The transverse-field Ising model on a 6-site fragment of the square lattice, at Γ = 2

With Pauli matrices on 6 sites, H = C − Γ Σ Xᵢ and C = Σ J ZᵢZⱼ over 6 bonds:
J = 1 on 1–3, 2–3, 4–5, 5–6
J = −1 on 2–5, 3–6
Bound the lowest energy E₀.

Bounds are rounded outwards (lower ones down, upper ones up), and the values g(b) are rounded down before they are summed. Errors come from the printed bounds.

C is least, −6, in 2 configurations, such as {1,2,5} down. So −6 − 6×2 = −18 ≤ E₀ ≤ −12, the energy with every X = 1. Give each site half of its bonds' energy, of size at most ½Σ|J|. Xᵢ anticommutes with that, so E₀ ≥ −2×√(2² + 0.5²) − 2×√(2² + 1²) − 2×√(2² + 1.5²) ≥ −13.596.

No off-diagonal element is positive, so E₀ ≥ min Hψ/ψ over configurations, for any ψ > 0 (Barta). Take ψ = r^(C/2) with r = 0.79. If flipping site i raises C by 2bᵢ, then Hψ/ψ = Σ g(bᵢ) with g(b) = −b/2 − 2×0.79ᵇ, which is at least −2.487 at b = 3, −2.249 at 2, −2.08 at 1, −2 at 0, −2.032 at −1, −2.205 at −2, −2.557 at −3. The worst configuration at each value of C:
C | configurations | down spins of the worst | Hψ/ψ
−6 | 2 | {1,2,5} | 2g(3) + 2g(2) + 2g(1) ≥ −13.632
−4 | 4 | {2,5} | g(3) + 2g(2) + 2g(1) + g(−1) ≥ −13.177
−2 | 14 | {3,4} | g(2) + 4g(1) + g(−2) ≥ −12.774
0 | 24 | {1,2} | g(3) + g(1) + 2g(0) + g(−1) + g(−3) ≥ −13.156
2 | 14 | {2} | g(1) + 2g(0) + 2g(−1) + g(−3) ≥ −12.701
4 | 4 | {2,3} | g(1) + 2g(−1) + 2g(−2) + g(−3) ≥ −13.111
6 | 2 | {1,2,3} | 2g(−1) + 2g(−2) + 2g(−3) ≥ −13.588
So Barta's bound is E₀ ≥ −13.632.

The eigenvector certifies −12.80935 ≤ E₀ ≤ −12.80934. It has mean X ≈ 0.92, and weight ≈ 0.15 on the 2 minima of C. Optimized Barta and Rayleigh bounds, with sizes counted after symmetry, and errors from that upper end relative to the 0.80934 that it gains below −12:
  log ψ ∝ C (1 parameter): −13.618 (99.9%) and −12.785 (3.0%)
  a weight per bond (3 parameters): −13.581 (95.3%) and −12.786 (2.9%)
  + ZᵢZⱼ at distance 2 (7 parameters): −12.949 (17%) and −12.8081 (0.15%)
  + all ZᵢZⱼ (9 parameters): −12.880 (8.7%) and −12.80905 (0.036%)
  + any function of each bᵢ (10 parameters): −12.838 (3.5%) and −12.80922 (0.015%)
Minimizing ⟨H⟩ subject only to ⟨O†O⟩ ≥ 0 needs no enumeration. It gives −12.853 (5.4%; 30 moments) with O spanned by 1 and single Paulis, −12.853 (5.4%; 46 moments) with bond ZZ too and −12.80964 (0.037%; 158 moments) with all bond strings.

The two simple lower bounds at other fields, each retuned:
Γ | anticommutation ≥ | r | Barta ≥ | E₀ ≤
0.25 | −6.23 | 0.4 | −6.32 | −6.11
1 | −8.68 | 0.657 | −8.75 | −7.86
3 | −19.12 | 0.85 | −19.14 | −18.51
10 | −60.35 | 0.9514 | −60.36 | −60.15